A ladder of bounds on the lowest ¹A′, ³A′ and ³A″ levels of LiHeH⁴⁺ (triangle with sides R and 3R/2 at 60°, R = 1.25 bohr)

Two electrons move in the continuum around fixed nuclei: He is a distance R from Li and H is 3R/2 from it, at an angle of 60°, where R = 1.25. In atomic units Ĥ = h₁ + h₂ + 1/r₁₂, with h = −∇²/2 − 2/r_He − 3/r_Li − 1/r_H. Energies omit the nuclear repulsion, 6/1.25 + 2/1.654 + 3/1.875 ≈ 7.609. The point group is Cs, with He at (0.73, 0, 0), Li at (−0.43, −0.46, 0) and H at (−0.16, 1.39, 0). In each of the sectors ¹A′ (totally symmetric), ³A′ and ³A″ (transforming like z), the levels are E₀ ≤ E₁ ≤ …, with each multiplet counted once. Enclose E₀.

Bounds are rounded outwards (lower ones and ρ down, upper ones up). Percentage gaps come from the printed numbers.

The simplest bound unites the centres. With the hydrogen-like g_A = −∇²/2 − 6/r_A, h = (1/3)g_He + (1/2)g_Li + (1/6)g_H, so dropping the repulsion and filling each g's shells gives at least −36 for singlets (1s²) and −22.5 for triplets (1s 2s). The states of h below −1.44 are counted by the eigenvalues above 1 of its Birman–Schwinger kernel. Expanding that in 1518 Sturmians, with a bound on the rest, shows that eigenvalue number 14 is at most 0.956, so there are only 13: 9×a′ + 4×a″. Gaussian orbitals |i⟩ approximate those, and 6×a′ + 2×a″ more allow for correlation. Bounds on their residuals prove h ≥ Σ eᵢ|i⟩⟨i| − 1.44(1 − P), where P projects on all 21. These are the main ones used below, with their radius about the centre of charge, their mean inverse distance from each kind of centre (which shows where they sit) and their e:

orbital | √⟨r²⟩ | ⟨1/r_He⟩ | ⟨1/r_Li⟩ | ⟨1/r_H⟩ | e
1a′ | 0.801 | 0.93 | 2.85 | 0.55 | −6.729
2a′ | 1.01 | 2.06 | 1.11 | 0.63 | −4.637
3a′ | 1.39 | 0.79 | 0.78 | 1.08 | −3.254
1a″ | 1.40 | 0.77 | 0.88 | 0.54 | −2.939
4a′ | 1.9 | 0.61 | 0.82 | 0.49 | −2.509
5a′ | 1.8 | 0.65 | 0.77 | 0.75 | −2.213
2a″ | 2.0 | 0.61 | 0.62 | 0.49 | −1.884
3a″ | 2.2 | 0.53 | 0.52 | 0.52 | −1.764
4a″ | 3.0 | 0.43 | 0.47 | 0.35 | −1.508

¹A′ has 15·16/2 (a′⊗a′) + 6·7/2 (a″⊗a″) = 141 configurations. ³A′ has 15·14/2 (a′⊗a′) + 6·5/2 (a″⊗a″) = 120 configurations. ³A″ has 15·6 (a′⊗a″) = 90 configurations. Without repulsion a configuration has its bare energy, the sum of its e. A state with an electron outside P is only known to lie above −6.729 − 1.44 = −8.169, a ceiling on every bound from these orbitals. Bazley's projection restores part of the repulsion: by Cauchy–Schwarz, 1/r₁₂ is at least the operator that is (Q r₁₂ Q)⁻¹ on a set Q of configurations and 0 elsewhere, so that replacement lowers every level.

Alone in Q, a configuration is lifted by 1/⟨r₁₂⟩, which is less than its true ⟨1/r₁₂⟩, while the others stay at their bare energies. The lowest few are:

sector | configuration | bare | ⟨r₁₂⟩ | bare + 1/⟨r₁₂⟩ | ⟨1/r₁₂⟩
¹A′ | (1a′)² | −6.729 − 6.729 = −13.458 | 0.7775 | −12.17 | 1.77
¹A′ | 1a′ 2a′ | −6.729 − 4.637 = −11.366 | 1.190 | −10.53 | 1.17
¹A′ | 1a′ 3a′ | −6.729 − 3.254 = −9.983 | 1.531 | −9.33 | 0.830
¹A′ | (2a′)² | −4.637 − 4.637 = −9.274 | 1.093 | −8.36 | 1.29
³A′ | 1a′ 2a′ | −6.729 − 4.637 = −11.366 | 1.414 | −10.66 | 0.798
³A′ | 1a′ 3a′ | −6.729 − 3.254 = −9.983 | 1.627 | −9.37 | 0.716
³A′ | 1a′ 4a′ | −6.729 − 2.509 = −9.238 | 1.769 | −8.67 | 0.673
³A′ | 1a′ 5a′ | −6.729 − 2.213 = −8.942 | 1.793 | −8.38 | 0.675
³A″ | 1a′ 1a″ | −6.729 − 2.939 = −9.668 | 1.504 | −9.00 | 0.783
³A″ | 1a′ 2a″ | −6.729 − 1.884 = −8.613 | 2.064 | −8.13 | 0.583
³A″ | 1a′ 3a″ | −6.729 − 1.764 = −8.493 | 2.217 | −8.04 | 0.521
³A″ | 1a′ 4a″ | −6.729 − 1.508 = −8.237 | 2.804 | −7.88 | 0.441

With Q made of all configurations of the lowest orbitals (9.2 s in all), each sector's first two levels are bounded as follows:

orbitals | size of Q in ¹A′ | E₀ ≥ | E₁ ≥ | size of Q in ³A′ | E₀ ≥ | E₁ ≥ | size of Q in ³A″ | E₀ ≥ | E₁ ≥
1 | 1 | −12.172 | −11.366 | 0 | −11.366 | −9.983 | 0 | −9.668 | −8.613
2 | 3 | −12.133 | −10.448 | 1 | −10.659 | −9.983 | 0 | −9.668 | −8.613
3 | 6 | −12.130 | −10.446 | 3 | −10.659 | −9.368 | 0 | −9.668 | −8.613
4 | 7 | −12.126 | −10.446 | 3 | −10.659 | −9.368 | 3 | −9.003 | −8.613
6 | 16 | −12.100 | −10.441 | 10 | −10.649 | −9.355 | 5 | −8.997 | −8.613
9 | 31 | −12.090 | −10.406 | 22 | −10.634 | −9.352 | 14 | −8.989 | −8.493
13 | 55 | −12.087 | −10.404 | 42 | −10.633 | −9.339 | 36 | −8.973 | ceiling
17 | 101 | −12.036 | −10.360 | 84 | −10.610 | −9.331 | 52 | −8.969 | ceiling
21 | 141 | −11.982 | −10.314 | 120 | −10.598 | −9.316 | 90 | −8.943 | ceiling

For a normalized ψ of K symmetrized correlated Gaussians, λ = ⟨Ĥ⟩ is an upper bound and r = (Ĥ − λ)ψ is the residual. If λ < ρ ≤ E₁, then (Ĥ − E₀)(Ĥ − ρ) ≥ 0, which gives Temple's E₀ ≥ λ − ‖r‖²/(ρ − λ). Even with half its kinetic energy, h is certified to stay above −12.1. So with T the electrons' kinetic energy and any s > 0, Ĥ + c ≥ (T + s)/2 for c = 24.2 + s/2. Dividing the product by Ĥ + c discounts the residual's short wavelengths, and gives the weighted bound E₀ ≥ λ − μ(ρ + c)/(ρ − λ) for a certified μ ≥ 2⟨r|(T + s)⁻¹|r⟩. Both norms are rounded up far enough to cover the rounding of λ.

¹A′ has ρ = −10.314, s = 5 and c = 26.7:

K | λ | ‖r‖² | μ | Temple's bound | weighted bound | seconds
4 | −11.725 | 25.8 | 0.237 | −30.1 | −14.478 | 0.06
8 | −11.831 | 17.2 | 0.0789 | −23.2 | −12.684 | 0.1
16 | −11.859 | 9.28 | 0.0195 | −17.87 | −12.066 | 0.3
32 | −11.8670 | 4.09 | 0.00343 | −14.51 | −11.9032 | 0.6
64 | −11.86836 | 1.88 | 0.000423 | −13.08 | −11.87282 | 1.6
128 | −11.868518 | 0.692 | 4.20×10⁻⁵ | −12.314 | −11.868961 | 5.5
256 | −11.8685322 | 0.380 | 5.49×10⁻⁶ | −12.113 | −11.8685901 | 23

In the last row ρ − λ = 1.5545322, so the weighted bound subtracts 5.49×10⁻⁶·16.386/1.5545322 ≤ 0.0000579.

³A′ has ρ = −9.316, s = 5 and c = 26.7:

K | λ | ‖r‖² | μ | Temple's bound | weighted bound | seconds
4 | −10.457 | 22.5 | 0.200 | −30.2 | −13.505 | 0.09
8 | −10.543 | 14.9 | 0.0687 | −22.7 | −11.517 | 0.2
16 | −10.571 | 7.74 | 0.0183 | −16.74 | −10.825 | 0.3
32 | −10.5812 | 4.25 | 0.00396 | −13.95 | −10.6357 | 0.6
64 | −10.58287 | 2.08 | 0.000466 | −12.23 | −10.58927 | 2.2
128 | −10.583050 | 0.825 | 6.03×10⁻⁵ | −11.235 | −10.583878 | 6.9
256 | −10.583071 | 0.345 | 8.69×10⁻⁶ | −10.856 | −10.583191 | 24

In the last row ρ − λ = 1.267071, so the weighted bound subtracts 8.69×10⁻⁶·17.384/1.267071 ≤ 0.000120.

³A″ has ρ = −8.169, s = 5 and c = 26.7:

K | λ | ‖r‖² | μ | Temple's bound | weighted bound | seconds
4 | −8.830 | 15.1 | 0.118 | −31.7 | −12.139 | 0.1
8 | −8.899 | 10.4 | 0.0448 | −23.2 | −10.037 | 0.2
16 | −8.919 | 4.79 | 0.0116 | −15.31 | −9.206 | 0.6
32 | −8.9251 | 3.06 | 0.00263 | −12.98 | −8.9896 | 1.2
64 | −8.9261 | 1.41 | 0.000560 | −10.79 | −8.9399 | 3.1
128 | −8.92636 | 0.602 | 0.000117 | −9.722 | −8.92923 | 9.3
256 | −8.926403 | 0.552 | 2.90×10⁻⁵ | −9.656 | −8.927113 | 44

In the last row ρ − λ = 0.757403, so the weighted bound subtracts 2.90×10⁻⁵·18.531/0.757403 ≤ 0.000710.

Here are the lower bounds together. In brackets is each one's gap to the best upper bound, relative to the ionization energy (the ion's ground energy, from a separate trial function, less this level's upper bound: −6.727 + 11.868 = 5.141 for ¹A′, −6.727 + 10.583 = 3.856 for ³A′, −6.727 + 8.926 = 2.199 for ³A″).

method | ¹A′ | ³A′ | ³A″
united centres | −36 (469%) | −22.5 (309%) | −22.5 (617%)
bare | −13.458 (31%) | −11.366 (20%) | −9.668 (34%)
Bazley, one configuration | −12.172 (5.9%) | −10.659 (2.0%) | −9.003 (3.5%)
Bazley, 21 orbitals | −11.982 (2.2%) | −10.598 (0.39%) | −8.943 (0.75%)
Temple | −12.113 (4.8%) | −10.856 (7.1%) | −9.656 (33%)
weighted | −11.8685901 (0.0011%) | −10.583191 (0.0031%) | −8.927113 (0.032%)
E₀ ∈ | [−11.8685901, −11.8685322] | [−10.583191, −10.583071] | [−8.927113, −8.926403]

³A′ − ¹A′ is in [1.2853412, 1.2855191], and the first row whose bound on ³A′ proves that order is "bare". ³A″ − ¹A′ is in [2.9414192, 2.9421871], and the first row whose bound on ³A″ proves that order is "bare". Adding at least 7.609 for the centres puts ¹A′ above −4.260, at least 2.962 above separated ground-state Li⁺ + He²⁺ + H⁺ (at most −(3 − 5/16)² ≤ −7.222, by a screened 1s² trial function). Adding at least 7.609 for the centres puts ³A′ above −2.975, at least 3.525 above separated ground-state Li²⁺ + He⁺ + H⁺ (−9/2 − 2 = −6.5). The lowest triplet is ³A′, as the same methods give ³A″ ≥ −8.927113. The last trial functions have these means, which are not bounds (Σ runs over the electrons, and equivalent centres are averaged):

state | kinetic energy | r₁₂ | 1/r₁₂ | Σ1/r_He | Σ1/r_Li | Σ1/r_H
¹A′ | 6.850 | 0.961 | 1.403 | 2.107 | 4.925 | 1.133
³A′ | 7.426 | 1.48 | 0.761 | 2.954 | 3.893 | 1.182
³A″ | 5.564 | 1.68 | 0.696 | 1.675 | 3.582 | 1.090